A donor in a parabolic wire

The confinement has ω_x = 0.25 and ω_y = 1. In effective atomic units and without spin, H = ½p² + 0.03125x² + ½y² − 1/r. Enclose E, the lowest level with even parity under x → −x, odd parity under y → −y and odd parity under z → −z, in the 3D continuum.

Bounds, including intermediate ones, are rounded outwards (lower ones down, upper ones up), and each ε up to which W ≥ 0 is proved is rounded down. Gaps and percentages come from the printed numbers.

Expanded, H = H₀ − 1/r with H₀ = ½p² + 0.03125x² + ½y². Its normal modes have Ω = 0.25 along x; Ω = 1 along y, with one quantum of 1 for the odd parity, and motion along z is free. So its spectrum in the sector starts at E₀ = 1.625.

Dropping the harmonic terms leaves the Coulomb level n = 3, so E ≥ −1/18. Giving 0.12p² to the attraction puts its level n = 3 at −(1/18)/0.24. Then H₀ − 0.12p² starts at 1.625·√0.76 ≥ 1.4166. Together, E ≥ 1.1851. From above, the trial function r² e^(−λr) with nℓ, abs(m) = 3d, 1 has ⟨H⟩ = 0.5λ² − (1/3)λ + 3.0625/λ², and λ = 1.7 gives E ≤ 1.9381.

To prove E ≥ ε, show that H − ε has no negative eigenvalue. For a share t of the kinetic energy, write H − ε = [t(p² + λ²)/2 − 1/r] + W. The bracket is diagonal in the Sturmians, which are Coulomb functions with the common exponent λ and ⟨1/r⟩ = 1. Its entries are tλn − 1, with n = radial nodes + ℓ + 1, so only the first few are negative. If W ≥ 0, then W ≥ WP(PWP)⁻¹PW for any projector P (Aronszajn), and with P on a few Sturmians that leaves a finite matrix. For one function φ, with w = ⟨s, Wφ⟩ on each Sturmian s, the determinant changes sign, so that one negative eigenvalue is lifted, if ⟨φ, Wφ⟩ + Σw²/(tλn − 1) < 0. Sturmians left out of a table have w = 0.

Take t = 0.15, λ = 1.8 and ε = 1.25. Then H₀ − 0.075p² starts at 1.625·√0.85 ≥ 1.4981. That is at least ε + tλ²/2 = 1.493, so W ≥ 0. For the single Sturmian φ with nℓ, abs(m) = 3d, 1,
  Wφ = [4.59/r − 2.87 + 0.03125x² + ½y²]φ.
The table has each operator's element between s and φ at λ = 1. By scaling, w is their sum with the weights −2.87/1.8 ≈ −1.594444, 0.03125/1.8³ ≈ 0.005358368 and 0.5/1.8³ ≈ 0.08573388, plus 4.59 for s = φ.
s (nℓ, abs(m)) | overlap | x² | y² | w | tλn − 1 | w²/(tλn − 1)
3d, 1 | 3 | 6 | 18 | 1.3820 | −0.19 | −10.052
4d, 1 | −√6/2 | −3√6 | −9√6 | 0.023373 | 0.08 | 0.00683
5d, 1 | 0 | 6√21/7 | 18√21/7 | 1.0313 | 0.35 | 3.0388
5g, 3 | 0 | 15√2/2 | −15√2/2 | −0.85251 | 0.35 | 2.0765
5g, 1 | 0 | −15√14/14 | −45√14/14 | −1.0526 | 0.35 | 3.1656
6d, 1 | 0 | −3√14/14 | −9√14/14 | −0.21052 | 0.62 | 0.071482
6g, 3 | 0 | −3√5/2 | 3√5/2 | 0.26959 | 0.62 | 0.11722
6g, 1 | 0 | 3√35/14 | 9√35/14 | 0.33286 | 0.62 | 0.17870
The last column and ⟨φ, Wφ⟩ = 1.3820 add up to −0.015 < 0. That lifts the bracket's only negative entry, so E ≥ 1.25.

Now P takes all Sturmians with n ≤ N. The upper bound is Rayleigh–Ritz's in the same shells, with its own λ, and both are checked in interval arithmetic.
N | functions | λ | t | lower | upper | gap/binding | seconds, given λ
3 | 1 | 1.9 | 0.14 | 1.25 | 1.94 | 3.1 | 0.01
4 | 2 | 1.5 | 0.18 | 1.26 | 1.84 | 2.6 | 0.01
5 | 5 | 2 | 0.111 | 1.30 | 1.59 | 1.3 | 0.02
7 | 14 | 2 | 0.101 | 1.332 | 1.477 | 0.66 | 0.02
9 | 30 | 2.5 | 0.066 | 1.362 | 1.440 | 0.36 | 0.01
12 | 70 | 2 | 0.085 | 1.380 | 1.420 | 0.18 | 0.02
16 | 168 | 2.5 | 0.057 | 1.3976 | 1.4089 | 0.052 | 0.1
22 | 440 | 2.5 | 0.055 | 1.4039 | 1.4058 | 0.0087 | 0.9
The binding energy obeys 0.2192 ≤ E₀ − E ≤ 0.2211, and relative gaps use its lower end. The earlier lower bounds fall short of the best upper one by 667% (free atom), 101% (shared kinetic energy) and 71% (one-function projection).

Keeping only the lowest angular momenta, at N = 16 and the same λ, with t searched afresh:
max ℓ | its weight in ψ at N = 22 (uncertified) | lower | upper
2 | 0.5307 | 1.25 | 1.81
4 | 0.2846 | 1.308 | 1.56
6 | 0.1160 | 1.346 | 1.469
8 | 0.0438 | 1.369 | 1.435
10 | 0.0161 | 1.382 | 1.420

At N = 16 and λ = 2.5, a small t leaves more Sturmians with tλn < 1, and a large t makes W ≥ 0 fail sooner:
t | 1/(tλ) | W ≥ 0 is proved up to ε = | lower
0.006 | 66.7 | 1.6013 | none found
0.01 | 40.0 | 1.5856 | none found
0.03 | 13.3 | 1.5066 | 1.23
0.057 | 7.02 | 1.3998 | 1.3976
0.11 | 3.64 | 1.1892 | 1.189

The best Ritz function's moments (uncertified), with the first trial's in brackets, are ⟨1/r⟩ ≈ 0.334 (0.567), ⟨x²⟩ ≈ 1.65 (0.692), ⟨y²⟩ ≈ 1.47 (2.08) and ⟨z²⟩ ≈ 11.1 (2.08).

Other levels, bounded the same way:
sector | level | lower | upper | level − E ≥ | ≤
even in x, even in y, even in z | 1 | −0.22477 | −0.22474 | −1.63057 | −1.62864
even in x, even in y, odd in z | 1 | 0.36884 | 0.36929 | −1.03696 | −1.03461
odd in x, even in y, even in z | 1 | 0.48167 | 0.48170 | −0.92413 | −0.92220

Varying a factor on the confining frequencies:
factor | E₀ | binding at least | at most
0.3 | 0.4875 | 0.16090 | 0.16094
0.7 | 1.1375 | 0.2007 | 0.2018
1 | 1.625 | 0.2192 | 0.2211
1.4 | 2.275 | 0.2357 | 0.2441